Sturm sequences for a spin-1 condensate of 14 atoms

Three boson modes hold 14 atoms with n₊ = n₋, and H = Un₀n₊ + δn₊ + g(a₊†a₋†a₀² + h.c.). Enclose the two lowest levels E₀ and E₁ for
  (a) U = −2, δ = −3, g = 2
  (b) U = 1, δ = 4, g = 2
  (c) U = −2, δ = −3, g = 3
  (d) U = 3, δ = 2, g = 3

Bounds are rounded outwards (lower ones down, upper ones up), and square roots are rounded up. Percentages come from the rounded numbers as printed, and are rounded up.

(a) In the states with n₊ = k, for k = 0 to 7, H is tridiagonal, and the squared element from k to k + 1 is cₖ = g²(k + 1)²(14 − 2k)(13 − 2k). The diagonal is d = (0, −27, −46, −57, −60, −55, −42, −21), and c = (728, 2112, 3240, 3584, 3000, 1728, 392). With √c ≤ (27, 46, 57, 59.9, 54.8, 41.6, 19.8), Gershgorin gives E₀ ≥ −174.7. Gaussian elimination writes H − E as a sum of squares, weighted by the pivots q₀ = d₀ − E and qₖ₊₁ = dₖ₊₁ − E − cₖ/qₖ. By Sylvester's law of inertia, as many are negative as there are levels below E. They are exact fractions, shown rounded:
E | pivots (rounded) | levels below E
−155 | 155.00, 123.30, 91.87, 62.73, 37.87, 20.78, 29.84, 120.86 | 0
−154 | 154.00, 122.27, 90.73, 61.29, 35.52, 14.55, −6.79, 190.72 | 1
−108 | 108.00, 74.26, 33.56, −45.55, 126.69, 29.32, 7.06, 31.51 | 1
−107 | 107.00, 73.20, 32.15, −50.79, 117.57, 26.48, −0.25, 1645.98 | 2
So −155 < E₀ < −154 and −108 < E₁ < −107. E₁ − E₀ is 47 to within 2.2%.

(b) The diagonal is d = (0, 16, 28, 36, 40, 40, 36, 28), and c = (728, 2112, 3240, 3584, 3000, 1728, 392). With √c ≤ (27, 46, 57, 59.9, 54.8, 41.6, 19.8), Gershgorin gives E₀ ≥ −80.9.
E | pivots (rounded) | levels below E
−66 | 66.00, 70.97, 64.24, 51.56, 36.50, 23.80, 29.39, 80.66 | 0
−65 | 65.00, 69.80, 62.74, 49.36, 32.39, 12.38, −38.57, 103.16 | 1
−35 | 35.00, 30.20, −6.93, 538.28, 68.34, 31.10, 15.44, 37.62 | 1
−34 | 34.00, 28.59, −11.88, 342.81, 63.55, 26.79, 5.50, −9.31 | 2
So −66 < E₀ < −65 and −35 < E₁ < −34. E₁ − E₀ is 31 to within 3.3%.

(c) The diagonal is d = (0, −27, −46, −57, −60, −55, −42, −21), and c = (1638, 4752, 7290, 8064, 6750, 3888, 882). With √c ≤ (40.5, 69, 85.4, 89.8, 82.2, 62.4, 29.7), Gershgorin gives E₀ ≥ −232.2.
E | pivots (rounded) | levels below E
−204 | 204.00, 168.97, 129.88, 90.87, 55.26, 26.85, 17.17, 131.63 | 0
−203 | 203.00, 167.93, 128.70, 89.36, 52.76, 20.05, −32.89, 208.82 | 1
−138 | 138.00, 99.13, 44.06, −84.44, 173.49, 44.09, 7.82, 4.28 | 1
−137 | 137.00, 98.04, 42.53, −91.40, 165.23, 41.15, 0.51, −1614.76 | 2
So −204 < E₀ < −203 and −138 < E₁ < −137. E₁ − E₀ is 66 to within 1.6%.

(d) The diagonal is d = (0, 38, 64, 78, 80, 70, 48, 14), and c = (1638, 4752, 7290, 8064, 6750, 3888, 882). With √c ≤ (40.5, 69, 85.4, 89.8, 82.2, 62.4, 29.7), Gershgorin gives E₀ ≥ −97.2.
E | pivots (rounded) | levels below E
−80 | 80.00, 97.53, 95.27, 81.48, 61.04, 39.41, 29.34, 63.94 | 0
−79 | 79.00, 96.27, 93.64, 79.15, 57.11, 30.81, 0.81, −990.68 | 1
−43 | 43.00, 42.91, −3.75, 2064.37, 119.09, 56.32, 21.97, 16.85 | 1
−42 | 42.00, 41.00, −9.90, 856.18, 112.58, 52.04, 15.29, −1.67 | 2
So −80 < E₀ < −79 and −43 < E₁ < −42. E₁ − E₀ is 37 to within 2.8%.